Exactly solvable pieces for the spin-1/2 Heisenberg model on a modulated body-centred cubic lattice, J = (1, 1/3, 2/3, 1/2)

Spins 1/2 sit on an infinite body-centred cubic lattice with a periodic pattern of couplings. Its 3D cell has four sites (A1 to A4), and A2(1,1,0) is A2 shifted by (1,1,0) cells. Each cell's 16 bonds form four symmetry classes:
class 1, J₁ = 1: A1–A4, A2–A3 (making dimers)
class 2, J₂ = 1/3: A1–A2, A1–A2(1,1,0), A3–A4(0,0,−1), A3–A4(−1,−1,−1) (making chains)
class 3, J₃ = 2/3: A1–A4(−1,−1,0), A2–A3(−1,−1,0) (making dimers)
class 4, J₄ = 1/2: A1–A1(1,0,0), A1–A1(0,1,0), A2–A2(1,0,0), A2–A2(0,1,0), A3–A3(1,0,0), A3–A3(0,1,0), A4–A4(1,0,0), A4–A4(0,1,0) (making sheets)
H = Σ J Sᵢ·Sⱼ counts each bond once, with ħ = 1. Bound the ground-state energy per site, e.

Decimal bounds are rounded outwards (lower ones down, upper ones up). Gaps and percentages come from the printed numbers.

Let cₖ be the mean of ⟨S·S⟩ over class k. The classes have 1/2, 1, 1/2 and 2 bonds per site, so e = (1/2)c₁ + (1/3)c₂ + (1/3)c₃ + c₄. An operator inequality on a small piece, averaged over its symmetry copies, constrains c₁, c₂, c₃ and c₄ in any state. Minimizing e under such constraints gives a lower bound. A piece's sites are numbered as listed, and a sum of spins shares its letter with its quantum number.

Single bonds allow −3/4 ≤ c₁, c₂, c₃, c₄ ≤ 1/4, so e ≥ −13/8, with the optimum c = (−3/4, −3/4, −3/4, −3/4).

Stars.
(a) On the four-arm star {A1, A2, A4, A1(1,0,0), A4(−1,−1,0)}, K = S₂+S₃+S₄+S₅ and T = S₁+K give S₁·K = (1/2)T(T+1) − (1/2)K(K+1) − 3/8, with minimum −3/2 at (K, T) = (2, 3/2) (next −1 at (1, 1/2), then 0 at (0, 1/2)). Its bonds 1–3 (class 1), 1–2 (class 2), 1–5 (class 3) and 1–4 (class 4) give c₁ + c₂ + c₃ + c₄ ≥ −3/2, which the last optimum's −3 violates.
(b) On the five-arm star {A1, A4, A1(1,0,0), A1(−1,0,0), A1(0,1,0), A1(0,−1,0)}, K = S₂+…+S₆ and T = S₁+K give S₁·K = (1/2)T(T+1) − (1/2)K(K+1) − 3/8, with minimum −7/4 at (K, T) = (5/2, 2) (next −5/4 at (3/2, 1), then −3/4 at (1/2, 0)). Its bonds 1–2 (class 1) and 1–3, 1–4, 1–5, 1–6 (class 4) give c₁ + 4c₄ ≥ −7/4, which the last optimum's −15/4 violates.
By (a) and (b), e = (1/3)(c₁ + c₂ + c₃ + c₄) + (1/6)(c₁ + 4c₄) ≥ −1/2 − 7/24 = −19/24, now at c = (−3/4, −1/4, −1/4, −1/4).

Complete multipartite pieces.
(c) On the complete bipartite graph of 2 + 3 sites {A1, A4(−1,0,0), A4, A1(−1,0,0), A1(0,1,0)}, K = S₁+S₂, L = S₃+S₄+S₅ and T = K+L give K·L = (1/2)T(T+1) − (1/2)L(L+1) − (1/2)K(K+1), with minimum −5/2 at (K, L, T) = (1, 3/2, 1/2) (next −1 at (1, 1/2, 1/2) and (1, 3/2, 3/2)). Its bonds 1–3, 2–4 (class 1), 2–5 (class 3) and 1–4, 1–5, 2–3 (class 4) give 2c₁ + c₃ + 3c₄ ≥ −5/2, which the last optimum's −5/2 just meets.
They gain nothing, as c = (−3/4, −1/4, −1/4, −1/4) still satisfies all 12 inequalities kept for these pieces. The others aren't listed here.

Trial states give upper bounds.
Put A2 and A4 down and A1 and A3 up, reversing with each step along the first or second axis. Then 2 of 2, 4 of 4, 2 of 2 and 8 of 8 bonds are antiparallel, so c = (−1/4, −1/4, −1/4, −1/4) and e ≤ −13/24 < −0.5416.
On each antiparallel bond, with i up and j down, now apply exp(−2iθ SˣᵢSʸⱼ), and write s = sin θ, u = cos θ. These gates commute, and a partner of spin S shortens a site's mean spin by u^(2S). Summing 2S over a site's partners gives m = 8. With g = uᵐ⁻¹, a gated bond's ⟨S·S⟩ is multiplied by gᵢgⱼ + s(gᵢ + gⱼ):
  c₁ = −(1/4)u¹⁴ − (1/2)su⁷
  c₂ = −(1/4)u¹⁴ − (1/2)su⁷
  c₃ = −(1/4)u¹⁴ − (1/2)su⁷
  c₄ = −(1/4)u¹⁴ − (1/2)su⁷
At s = 0.13, c ≈ (−0.28312, −0.28312, −0.28312, −0.28312) and e ≤ −0.6134.

Each row keeps the pieces above it, except in the last column. Gaps run from the exact fractions above to the −0.6134 of the gated state, relative to its magnitude.
pieces added | inequalities kept for these pieces (the strongest for each left side) | e ≥ | gap | e ≥ from these and single bonds
single bonds | 8 | −1.6250 | 165% | −1.6250
stars | 34 | −0.7917 | 29% | −0.7917
complete multipartite pieces | 12 | −0.7917 | 29% | −0.8750
The last column also rests on:
  4c₂ + 4c₄ ≥ −3, from equal weights on the complete bipartite graph of 2 + 4 sites {A1, A2(1,0,0), A2, A1(1,0,0), A1(0,−1,0), A2(1,1,0)}
  2c₁ + 2c₃ + 4c₄ ≥ −3, from equal weights on the complete bipartite graph of 2 + 4 sites {A1, A4(−1,0,0), A4, A1(−1,0,0), A1(0,1,0), A4(−1,−1,0)}
  for complete multipartite pieces, e = (1/6)c₁ + (1/12)(4c₂ + 4c₄) + (1/6)(2c₁ + 2c₃ + 4c₄) ≥ −1/8 − 1/4 − 1/2 = −7/8
Of the inequalities kept in all rows together, 41 aren't printed above, as no bound in the table needs them.

So −0.7917 ≤ e ≤ −0.6134. The gated state leaves slack 0.3675 in (a) and 0.3344 in (b). Multiplied by 1/3 and 1/6, that is 69% and 31% of the gap of 0.1783. With e ≤ −0.6134, single bonds and the lettered inequalities force −0.500 ≤ c₄ ≤ 0.018.

Varying J₃ alone also uses:
  c₁ + c₂ + 2c₄ ≥ −3/2, from equal weights on the four-arm star {A1, A2, A4, A1(1,0,0), A1(−1,0,0)}
  c₁ + c₃ + 4c₄ ≥ −2, from equal weights on the six-arm star {A1, A4, A1(1,0,0), A1(−1,0,0), A1(0,1,0), A1(0,−1,0), A4(−1,−1,0)}
The bound is then a broken line:
J₃ | optimal c | e ≥
0 to 1 | (−3/4, −1/4, −1/4, −1/4) | −17/24 − (1/8)J₃
1 to 2 | (−1/4, −1/4, −3/4, −1/4) | −11/24 − (3/8)J₃